A one-dimensional mixture of five Bose gases with contact repulsion

Spinless particles fill an infinite line, with ħ = 1, total density 1 and pair potentials λc δ(x − x′). We bound the ground-state energy per particle, E, at λ = 0.05, 0.2, 0.5 and 10.

Species | Density | Mass | c with A | c with B | c with C | c with D | c with E
A (boson) | 0.2 | 1 | 4 | 6 | 2 | 3 | 3
B (boson) | 0.1 | 1 | 6 | 4 | 3 | 0 | 1
C (boson) | 0.2 | 4 | 2 | 3 | 3 | 1 | 0
D (boson) | 0.2 | 0.5 | 3 | 0 | 1 | 5 | 2
E (boson) | 0.3 | 4 | 3 | 1 | 0 | 2 | 4

Bounds on E and e(γ) are rounded outwards (lower ones down, upper ones up). Gaps come from the printed numbers.

A Lieb–Liniger gas of density n, inverse mass μ and coupling g has the energy density μn³e(γ)/2, with γ = g/(μn). Here e rises from γ at weak coupling to π²/3, and is enclosed from its integral equation, at the unrounded γ. The lowest state of any symmetry is bosonic, so this is a lower bound for any set of species that share μ and g. Split H into such pieces, where the μ's of those that hold a species add to at most its 1/mass, and the g's of those that hold a pair to at most its λc. The pieces' energies add to a lower bound.

λ | Piece | n | μ | g | γ | e(γ) ≥ | Energy
0.05 | ABE | 0.6 | 0.066 | 0.05 | 1.26 | 0.7614 | 0.00543
0.05 | ACD | 0.6 | 0.14 | 0.05 | 0.595 | 0.4230 | 0.00640
0.05 | ADE | 0.7 | 0.167 | 0.1 | 0.855 | 0.5662 | 0.01622
0.05 | BC | 0.3 | 0.109 | 0.1 | 3.06 | 1.367 | 0.00201
0.05 | B | 0.1 | 0.825 | 0.05 | 0.606 | 0.4293 | 0.00018
0.05 | D | 0.2 | 1.693 | 0.1 | 0.295 | 0.2328 | 0.00158
0.05 | E | 0.3 | 0.017 | 0.05 | 9.80 | 2.296 | 0.00053
So E ≥ 0.0323. Unused coupling: AB 0.25, AC 0.05, BC 0.05.
0.2 | ABC | 0.5 | 0.05 | 0.071 | 2.84 | 1.309 | 0.0041
0.2 | ABE | 0.6 | 0.05 | 0.13 | 4.33 | 1.650 | 0.0089
0.2 | ACD | 0.6 | 0.189 | 0.2 | 1.76 | 0.9651 | 0.0197
0.2 | ADE | 0.7 | 0.2 | 0.399 | 2.85 | 1.311 | 0.0450
0.2 | BC | 0.3 | 0.011 | 0.088 | 26.7 | 2.849 | 0.0004
0.2 | B | 0.1 | 0.889 | 0.511 | 5.75 | 1.883 | 0.0008
0.2 | D | 0.2 | 1.611 | 0.401 | 1.24 | 0.7533 | 0.0049
So E ≥ 0.083. Unused coupling: AB 0.999, AC 0.129, AD 0.001, AE 0.071, BC 0.441, BE 0.07, CC 0.241, DE 0.001, EE 0.271.
0.5 | ABC | 0.5 | 0.043 | 0.15 | 6.98 | 2.039 | 0.0055
0.5 | ACD | 0.6 | 0.207 | 0.5 | 4.03 | 1.589 | 0.0355
0.5 | ADE | 0.7 | 0.25 | 0.992 | 5.67 | 1.872 | 0.0803
0.5 | AB | 0.3 | 0.485 | 0.351 | 2.41 | 1.185 | 0.0078
0.5 | AD | 0.4 | 0.015 | 0.007 | 1.17 | 0.7181 | 0.0003
0.5 | B | 0.1 | 0.472 | 1.499 | 31.8 | 2.913 | 0.0007
0.5 | D | 0.2 | 1.528 | 1.001 | 3.28 | 1.421 | 0.0087
So E ≥ 0.138. Unused coupling: AB 2.499, AC 0.35, AD 0.001, AE 0.508, BC 1.35, BE 0.5, CC 0.85, DE 0.008, EE 1.008.
10 | ACD | 0.6 | 0.25 | 9.4 | 62.7 | 3.089 | 0.0834
10 | ADE | 0.7 | 0.25 | 13 | 74.3 | 3.119 | 0.1337
10 | AD | 0.4 | 0.5 | 7.6 | 38.0 | 2.970 | 0.0475
10 | B | 0.1 | 1 | 40 | 400 | 3.257 | 0.0016
10 | D | 0.2 | 1 | 20 | 100 | 3.162 | 0.0126
So E ≥ 0.278. Unused coupling: AA 10, AB 60, AC 10.6, AE 17, BC 30, BE 10, CC 20.6, CD 0.6, DE 7, EE 27.

From above, a group of species shares one Lieb–Liniger wavefunction, with μ averaged over its particles and g over its pairs. Groups that overlap are independent, and add the mean field λc n n′ for each two of their species. Separate domains divide the line; n is then the density inside one, and its energy is weighted by its share.

λ | Group | Domain (share) | n | μ | g | γ | e(γ) ≤ | Energy
0.05 | A | 1 (0.27) | 20/27 | 1 | 0.2 | 0.270 | 0.2152 | 0.01181
0.05 | BC | 2 (0.73) | 30/73 | 0.5 | 7/45 | 0.757 | 0.5141 | 0.00651
0.05 | D | 2 (0.73) | 20/73 | 2 | 0.25 | 0.456 | 0.3389 | 0.00509
0.05 | E | 2 (0.73) | 30/73 | 0.25 | 0.2 | 1.95 | 1.032 | 0.00654
Mean field adds 0.01301, so E ≤ 0.0430.
0.2 | A | 1 (0.27) | 20/27 | 1 | 0.8 | 1.08 | 0.6778 | 0.0372
0.2 | B | 2 (0.33) | 10/33 | 1 | 0.8 | 2.64 | 1.254 | 0.0058
0.2 | D | 2 (0.33) | 20/33 | 2 | 1 | 0.825 | 0.5504 | 0.0404
0.2 | C | 3 (0.4) | 0.5 | 0.25 | 0.6 | 4.80 | 1.736 | 0.0109
0.2 | E | 3 (0.4) | 0.75 | 0.25 | 0.8 | 4.27 | 1.638 | 0.0346
So E ≤ 0.129.
0.5 | A | 1 (0.28) | 5/7 | 1 | 2 | 2.80 | 1.299 | 0.0663
0.5 | B | 2 (0.35) | 2/7 | 1 | 2 | 7.00 | 2.043 | 0.0083
0.5 | D | 2 (0.35) | 4/7 | 2 | 2.5 | 2.19 | 1.114 | 0.0728
0.5 | C | 3 (0.37) | 20/37 | 0.25 | 1.5 | 11.1 | 2.384 | 0.0174
0.5 | E | 3 (0.37) | 30/37 | 0.25 | 2 | 9.87 | 2.302 | 0.0568
So E ≤ 0.222.
10 | A | 1 (0.3) | 2/3 | 1 | 40 | 60.0 | 3.082 | 0.1370
10 | B | 2 (0.38) | 5/19 | 1 | 40 | 152 | 3.205 | 0.0111
10 | D | 2 (0.38) | 10/19 | 2 | 50 | 47.5 | 3.030 | 0.1679
10 | C | 3 (0.32) | 0.625 | 0.25 | 30 | 192 | 3.223 | 0.0315
10 | E | 3 (0.32) | 15/16 | 0.25 | 40 | 171 | 3.215 | 0.1060
So E ≤ 0.454.

Method | λ = 0.05 | λ = 0.2 | λ = 0.5 | λ = 10
E ≥, pieces of one species (0.04 s per λ) | 0.0122 | 0.027 | 0.038 | 0.054
E ≥, pieces of up to two species (0.2 s) | 0.0252 | 0.062 | 0.096 | 0.181
E ≥, pieces of up to three species (0.2 s) | 0.0323 | 0.083 | 0.138 | 0.278
E ≥, pieces of up to four species (0.2 s) | 0.0323 | 0.083 | 0.138 | 0.278
E ≥, pieces of up to five species (0.2 s) | 0.0323 | 0.083 | 0.138 | 0.278
E ≤, all independent | 0.0498 | 0.178 | 0.414 | 7.555
E ≤, one group | 0.0505 | 0.171 | 0.346 | 1.188
E ≤, all apart | 0.0762 | 0.232 | 0.422 | 0.996
E ≤, best grouping | 0.0430 | 0.129 | 0.222 | 0.454
best gap/upper bound | 25% | 36% | 38% | 39%